A moment bootstrap for the Hubbard model on the honeycomb bilayer at n = 7/8

Spin-½ electrons move on an infinite two-dimensional lattice with sites A, B, C and D in each cell. Each cell's bonds, with the far end's cell offset in brackets, are of two types:
  α: A–B, C–D, B–A(1,0), D–C(1,0), B–A(0,1), D–C(0,1), with t = 1
  β (between the layers): A–C, B–D, with t = 0.7
Each site has four bonds.

  H = −Σ_bonds t T_ij + Σ_sites U d_i,

with T_ij = Σ_σ (c†_iσ c_jσ + h.c.), n_i = n_i↑ + n_i↓ and d_i = n_i↑ n_i↓. Here U = 8. There are n = 7/8 electrons per site, or 7/2 per cell, and e is the ground-state energy per site. Which families of operators raise the lower bound on e most?

Bounds on e are rounded outwards (lower ones down, upper ones up). Gaps and percentages come from the rounded bounds.

For any operators O_a, the matrix ⟨O_a† O_b⟩ is positive semidefinite. The expectation values (moments) of a ground state averaged over the symmetries of H obey this. So the least energy of all symmetric moments that do, and that have the given density, is a lower bound, which a sum of squares certifies. Sites are named by position, so B10 is site B of cell (1,0). The equation of motion
  [c↑(A11), H] = −[c↑(B01) + c↑(B10) + c↑(B11)] + 8 n↓(A11) c↑(A11) − 0.7 c↑(C11)
suggests which O to try.

Positive density matrices on single bonds, kept throughout, give e ≥ −2.1170. At that optimum the amplitudes g = ⟨c†_i↑ c_j↑⟩ around a site have Σg² = 4 × 0.3924² ≈ 0.616, above Pauli's limit ⟨n↑⟩(1 − ⟨n↑⟩) = 0.438 × 0.562 ≈ 0.246. Operators are taken from windows: those of radius 0 to 2, counted in bonds, around the sites A00 B00 A01 hold 3, 11 and 25 sites. Taking as O every c_i and c†_i in the largest window gives −1.4415. That optimum has Σg² = 3 × 0.234² + 0.145² ≈ 0.185. The site is empty, spin up, spin down or doubly occupied with probabilities 0.1458, 0.4167, 0.4167 and 0.0208, for which Cauchy–Schwarz allows 0.4167(√0.1458 + √0.0208)² ≈ 0.115, so no state has these moments. Adding b_iσ = (2n_i,−σ − 1)c_iσ gives −0.9792. With windows of radius 0, 1 and 2 this bound is −1.7185, −1.0120 and −0.9792.

Upper bounds come from trial states. Uncorrelated sites, filled at random so as to minimize just the on-site terms, have energy 0. A Hartree–Fock state in a doubled cell (local spins up to 0.45, a net spin of 0.06 per site, densities that differ by up to 0.46 on equivalent sites) gives e ≤ −0.5462. Separate strips holding 7/8 of the bonds, in matrix-product states of bond dimension 120, give e ≤ −0.6039. A gap is the distance from a lower bound to −0.6039, relative to the energy 0.6039 gained over the uncorrelated sites.

Each round now tries every remaining family and keeps the best. One-site operators fill the window of radius 2, and the others that of radius 1, which has 12 bonds. Here a pair i, j is a bond; l is two bonds from i; ñ_i = n_i − 1; S is the spin. Adjoints and all spin components are included. The 4-site ρ is the density matrix of the sites A00 B00 C00 D00. A ground state also has ⟨[H, O]⟩ = 0, which is tried for number-conserving O of low degree whose equation needs no new moments. Each entry is the rise of the rounded lower bound, in percent of the distance 0.3753 from −0.9792 to the upper bound, and 0 stands for anything under 0.05.
family | new moments at first | round 1 | round 2 | round 3
{n_i, n_i², S_i, c†_i c_j} | 211 | 0.1 | 0 | 0
{c_i c_i, c_i c_j} | 75 | 0 | 0 | 0
ñ_i c_j | 145 | 4.1 | 2.4 | 0.7
S_i c_j | 186 | 22.5 | kept | kept
c†_i c_j c_j | 145 | 1.1 | 0.6 | 0.3
S_i S_j | 43 | 0.1 | 0 | 0
{c†_i b_j, b†_i b_j} | 372 | 0 | 0 | 0
S_i b_j | 186 | 3.2 | 5.8 | kept
S_i c_l | 433 | 12.9 | 4.6 | 5.2
4-site ρ | 275 | 2.1 | 0.5 | 0.5
⟨[H, O]⟩ = 0 | 0 | 0.1 | 0.1 | 0

In the ladder each row adds to those above it. The last columns are some uncertified means at one optimum. Sums and limits use their unrounded values.
added | moments | largest matrix | seconds for this solve alone | lower bound | gap | d_i | T_ij on α | T_ij on β | S_i·S_j on α | S_i·S_j on β | Σg² | its Cauchy–Schwarz limit
bonds only | 18 | 4 | <0.1 | −2.1170 | 251% | 0.098 | 1.570 | 1.570 | −0.415 | −0.415 | 0.616 | 0.210
c_i | 37 | 25 | <0.1 | −1.4415 | 139% | 0.021 | 0.936 | 0.581 | −0.531 | −0.406 | 0.185 | 0.115
b_i | 78 | 50 | 0.1 | −0.9792 | 62% | 0.032 | 0.723 | 0.436 | −0.489 | −0.253 | 0.110 | 0.134
S_i c_j | 264 | 74 | 0.4 | −0.8947 | 48% | 0.039 | 0.714 | 0.382 | −0.246 | −0.117 | 0.105 | 0.144
S_i b_j | 568 | 98 | 1 | −0.8731 | 45% | 0.042 | 0.718 | 0.382 | −0.242 | −0.112 | 0.106 | 0.149
S_i c_l | 1459 | 138 | 9 | −0.8537 | 41% | 0.043 | 0.709 | 0.373 | −0.219 | −0.055 | 0.103 | 0.150
A spin with four neighbours has Σ_j S_i·S_j ≥ −1.5. In the row 'b_i', a site holds a spin with probability 0.811, which allows −1.217, yet the sum is −1.720. The later rows respect this to 0.01.

From the bound −0.8537 after round 3, leaving out c_i costs 0.5330; b_i costs 0.3651; S_i c_j costs 0.0550; S_i b_j costs 0.0239; S_i c_l costs 0.0194.

The gap 0.2498 of the best bound splits among the terms of H by the difference of their uncertified means:
term | coefficient per site | mean in the bound | in the best trial state | part of the gap
d_i | 8 | 0.0425 | 0.0317 | −0.086
T_ij on α bonds | −1.5 | 0.7088 | 0.5051 | 0.306
T_ij on β bonds | −0.35 | 0.3728 | 0.2862 | 0.030

Result: −0.8537 ≤ e ≤ −0.6039, a gap of 41%. The best mean-field energy found, −0.5462, is too high by 0.0577 to 0.3075.